Magnetization steps of spins 1 on a ring of 19 with third-neighbour bonds

All 19 sites have spin s = 1. H = Σ J Sᵢ·Sⱼ over 38 bonds:
J = 1 on the path 1–2–…–19, 1–4, 1–17, 1–19, 2–5, 2–18, 3–6, 3–19, 4–7, 5–8, 6–9, 7–10, 8–11, 9–12, 10–13, 11–14, 12–15, 13–16, 14–17, 15–18, 16–19
Bound the lowest energy E(S) of each total spin. With M the total Sᶻ, which M are provably the ground state's in H − hM?

Bounds on E(S) are rounded outwards (lower ones down, upper ones up), and the largest ε is rounded up. Gaps come from the printed bounds.

The polarized state has E(19) = 38×1 = 38. A magnon Σ uᵢS⁻ᵢ lowers this by ε if εuᵢ = Σⱼ J sⱼ(uᵢ − uⱼ). Here Σⱼ J sⱼ is 4 on every site, which leads to ε(ε⁹ − 38ε⁸ + 627ε⁷ − 5890ε⁶ + 34656ε⁵ − 132088ε⁴ + 324710ε³ − 492993ε² + 414447ε − 143659)² = 0. The largest ε is just under 7.7317 (2-fold). With each spin split into 2s spins 1/2, magnons are bosons whose hard cores and SᶻSᶻ repulsion (J > 0) only raise the energy, so E(19 − k) ≥ 38 − 7.7317k, and ε is the saturation field.

For S = 8, split H − 4M into solvable pieces and their symmetry images, whose minima add up to a lower bound. S(A) sums the spins on the sites A, and a ⊗ b → c gives the sizes of two spins and of their sum. M′ is a piece's own M:
  0.5 S(1,3)·S(4,19) − M′ is least at 2 ⊗ 2 → 1: 0.5×(−5) − 1×1 = −3.5 [19 images]
Bonds in several pieces get their full J: 2×0.5 = 1 on 1–2, 1–4 (and bonds equivalent by symmetry). The pieces' fields total 4×1 = 4 on every site. The sum is −19×3.5 = −66.5, so at M = S, E(S) ≥ −66.5 + 4S.

A moment bound minimizes ⟨H⟩ requiring only ⟨O†O⟩ ≥ 0 for spin polynomials O of a given degree, and that S² acts as S(S+1) in the moments used. From degree 2 it also uses two facts about a sector's lowest state: ⟨[H, Sᵢ·Sⱼ×Sₖ]⟩ = 0, and ⟨[O, [H, O]]⟩ ≥ 0 for O = Σ c Sᵢ·Sⱼ. At S = 8 the sizes are 9 (<0.1 s) and 459 (1 s) moments. Certified bounds on E(S), with the pieces retuned for each S:
S | multiplets | magnons ≥ | pieces ≥ | degree 1 ≥ | degree 2 ≥ | trial ≤
18 | 18 | 30.268 | 30.000 | −1.317 | 29.886 | 30.269
17 | 171 | 22.536 | 22.000 | −8.642 | 22.192 | 22.833
16 | 1121 | 14.804 | 14.000 | −15.560 | 14.916 | 15.757
15 | 5643 | 7.073 | 6.000 | −22.071 | 8.054 | 9.056
14 | 23,085 | −0.659 | −1.500 | −28.175 | 1.605 | 2.738
13 | 79,458 | −8.391 | −7.500 | −33.872 | −4.429 | −3.191
12 | 235,467 | −16.122 | −13.500 | −39.162 | −10.048 | −8.726
11 | 610,470 | −23.854 | −19.500 | −44.045 | −15.249 | −13.861
10 | 1,400,528 | −31.586 | −25.500 | −48.521 | −20.032 | −18.595
9 | 2,866,302 | −39.317 | −30.500 | −52.590 | −24.394 | −22.924
8 | 5,261,670 | −47.049 | −34.500 | −56.253 | −28.332 | −26.845
7 | 8,690,638 | −54.781 | −38.500 | −59.508 | −31.843 | −30.357
6 | 1.3×10⁷ | −62.513 | −42.500 | −62.357 | −34.922 | −33.459
5 | 1.7×10⁷ | −70.244 | −46.500 | −64.798 | −37.563 | −36.151
4 | 2.1×10⁷ | −77.976 | −47.500 | −66.833 | −39.762 | −38.435
3 | 2.2×10⁷ | −85.708 | −47.500 | −68.461 | −41.516 | −40.312
2 | 1.9×10⁷ | −93.439 | −47.500 | −69.681 | −42.816 | −41.783
1 | 1.3×10⁷ | −101.171 | −47.500 | −70.495 | −43.664 | −42.861
0 | 4,805,595 | −108.903 | −47.500 | −70.902 | −44.076 | −43.539

Relative to the spectrum's width, about 38 + 43.539 = 81.539, the worst gaps to the trial energies are 80% for magnons (at S = 0), 13% for pieces (at S = 5), 39% for degree 1 (at S = 18) and 1.8% for degree 2 (at S = 8).

M = S is lowest wherever its trial energy − hS is below the lower bound − hS′ of every other spin S′. That proves no step below saturation.